Gap of a valence-bond solid of spin 5/2

An infinite chain repeats the sites A, B, of spins 5/2, 5/2. H = Σhᵢ has 3P(4) + 3P(5) on AB and P(3) + P(4) + P(5) on BA, where P(J) projects two neighbours on total spin J. Bound the bulk gap Δ.

All bounds are rounded outwards (lower ones down, upper ones up). The percentage width comes from the printed bounds, as does the percentage after “at least”, which is rounded down.

The ground state Ω has n = 2, 3 spin-½ singlets on AB, BA, which caps J at 3, 2, and is unique by the AKLT argument. With x = Sᵢ·Sᵢ₊₁:
AB: J = 0, 1, 2, 3, 4, 5 has x = −35/4, −31/4, −23/4, −11/4, 5/4, 25/4, so h = −(4x + 35)(4x + 31)(4x + 23)(4x + 11)(8x − 55)/9676800
BA: J = 0, 1, 2, 3, 4, 5 has x = −35/4, −31/4, −23/4, −11/4, 5/4, 25/4, so h = (4x + 35)(4x + 31)(4x + 23)(48x² − 408x + 755)/12902400

Upper bounds. The single mode ΣuᵢSᵢᶻΩ is orthogonal to Ω. Sᵢᶻ raises a bond's total spin J by at most 1, so the bond costs K|uᵢ − uᵢ₊₁|², with K the product of the top J's probability, the mean squared matrix element and the first penalty. Correlations are ⟨SᵢᶻSⱼᶻ⟩ = (Sᵢ+1)(Sⱼ+1)/3 times −n/(n+2) for each bond between.
bond | J: probability | squared element | K | −n/(n+2)
AB | 0: 1/8, 1: 63/200, 2: 7/20, 3: 21/100 | 3 → 4: 20/21 | 3/5 | −1/2
BA | 0: 2/9, 1: 7/15, 2: 14/45 | 2 → 3: 27/20 | 21/50 | −3/5
For uᵢ = (−1)ⁱ a cell has energy 102/25 and squared norm 77/3, so Δ ≤ 306/1925. Optimizing a plane wave that alters Ω's matrix-product tensors on 1, 2, 3 sites (17, 98, 486 parameters, 2 s) gives Δ ≤ 0.141, 0.0982, 0.0936 at a phase per cell of 0. On 2 sites, waves with Sᶻ = 0, 1, 2 give 0.0982, 0.0982, 0.253.

On three sites the penalized spins of the two bonds overlap by 6j symbols. The lowest sectors of h₁ + h₂ with several states in which both bonds can be penalized:
sites | total spin | bond spins | overlaps | least nonzero level
ABA | 3/2 | 4 × 3,4 | [[√21/14,1/14]] | (E − 1)(98E² − 392E + 261) = 0, E = (28 − √262)/14
ABA | 5/2 | 4,5 × 3,4,5 | [[19√7/84,1/4,√11/84], [5√77/252,√11/84,1/252]] | (E − 1)(9604E⁴ − 76832E³ + 198205E² − 178164E + 47223) = 0, E = 0.4639
ABA | 7/2 | 4,5 × 3,4,5 | [[√77/14,1/2,1/7], [√77/21,1/7,1/42]] | (E − 1)(19208E⁴ − 153664E³ + 373086E² − 263032E + 27225) = 0, E = 0.1243
ABA | 9/2 | 4,5 × 3,4,5 | [[√35/28,19/28,√91/28], [√65/12,√91/28,1/12]] | (E − 1)(E − 4)(196E² − 784E + 473) = 0, E = (28 − √311)/14
ABA | 11/2 | 4,5 × 3,4,5 | [[−√13/6,1/2,√14/6], [√182/18,√14/6,2/9]] | 1
ABA | 13/2 | 4,5 × 4,5 | [[−1/2,√3/2], [√3/2,1/2]] | 4
BAB has the same least levels as ABA.
Over all sectors, listed or not, the nonzero levels are at least 0.1243 on ABA and BAB. As H² ≥ Σ(hᵢ + hᵢ₊₁)² − Σhᵢ², and h² is at most its largest weight times h, H² ≥ γH holds with γ, set by AB, equal to 0.1243 + 0.1243 − 3, which is not positive.

Lower bounds. Let εₘ be the least nonzero level of m consecutive terms with open ends. Terms more than 1 apart commute, so their products are ≥ 0, and ‖h‖ ≤ 3. Squaring the block and adding its translates, as Knabe did, then gives Δ ≥ (mεₘ − 3)/(m − 1), which no length below makes positive. More flexibly, a semidefinite program makes Σᵢⱼhᵢhⱼ/(m − |i − j|) − γΣhᵢ/m + Y⊗1 − 1⊗Y ≥ 0 on the block, where Y acts on the excited states of m − 1 terms, within each total spin. Over all translates Y cancels and only distant products are missing, so H² ≥ γH and Δ ≥ γ.
m | largest matrix | εₘ ≥ | its total spin and sites | unknowns in Y | γ | seconds
2 | 6 | 0.1243 | 7/2, ABA | 5 | fails (≈ −1.3) | 0.06
3 | 24 | 0.1043 | 2, ABAB | 114 | fails (≈ −0.12) | 0.3
4 | 120 | 0.1109 | 7/2, ABABA | 2704 | 0.0687 | 9.7

What mattered at m = 4. Each version of that inequality is limited by a worst block state (uncertified), whose products at distance 0, 1, … add up to about the best γ, in units of its energy. With Y = 0 it has 16, 34, 34, 16% of its energy on successive terms (averaged over degenerate states), whereas Y forces equal shares, on average over where the block starts.
version | % of its energy in the leading parts of h | products by distance | γ
Y = 0 | BA(3): 57, AB(4): 25, BA(4): 13, AB(5): 4, the rest: 1 | 1.581, −2.110, 0.271, 0.007 | none
no products beyond distance 1 | BA(3): 50, AB(4): 24, BA(4): 19, AB(5): 6, the rest: 1 | 1.597, −2.058 | none
full | BA(3): 62, AB(4): 23, BA(4): 12, AB(5): 3, the rest: <1 | 1.5157, −1.7295, 0.2749, 0.0077 | 0.0687

So 0.0687 ≤ Δ ≤ 0.0936, a width of 27% of the upper bound. The bound from the best explicit u above is too high by at least 69%.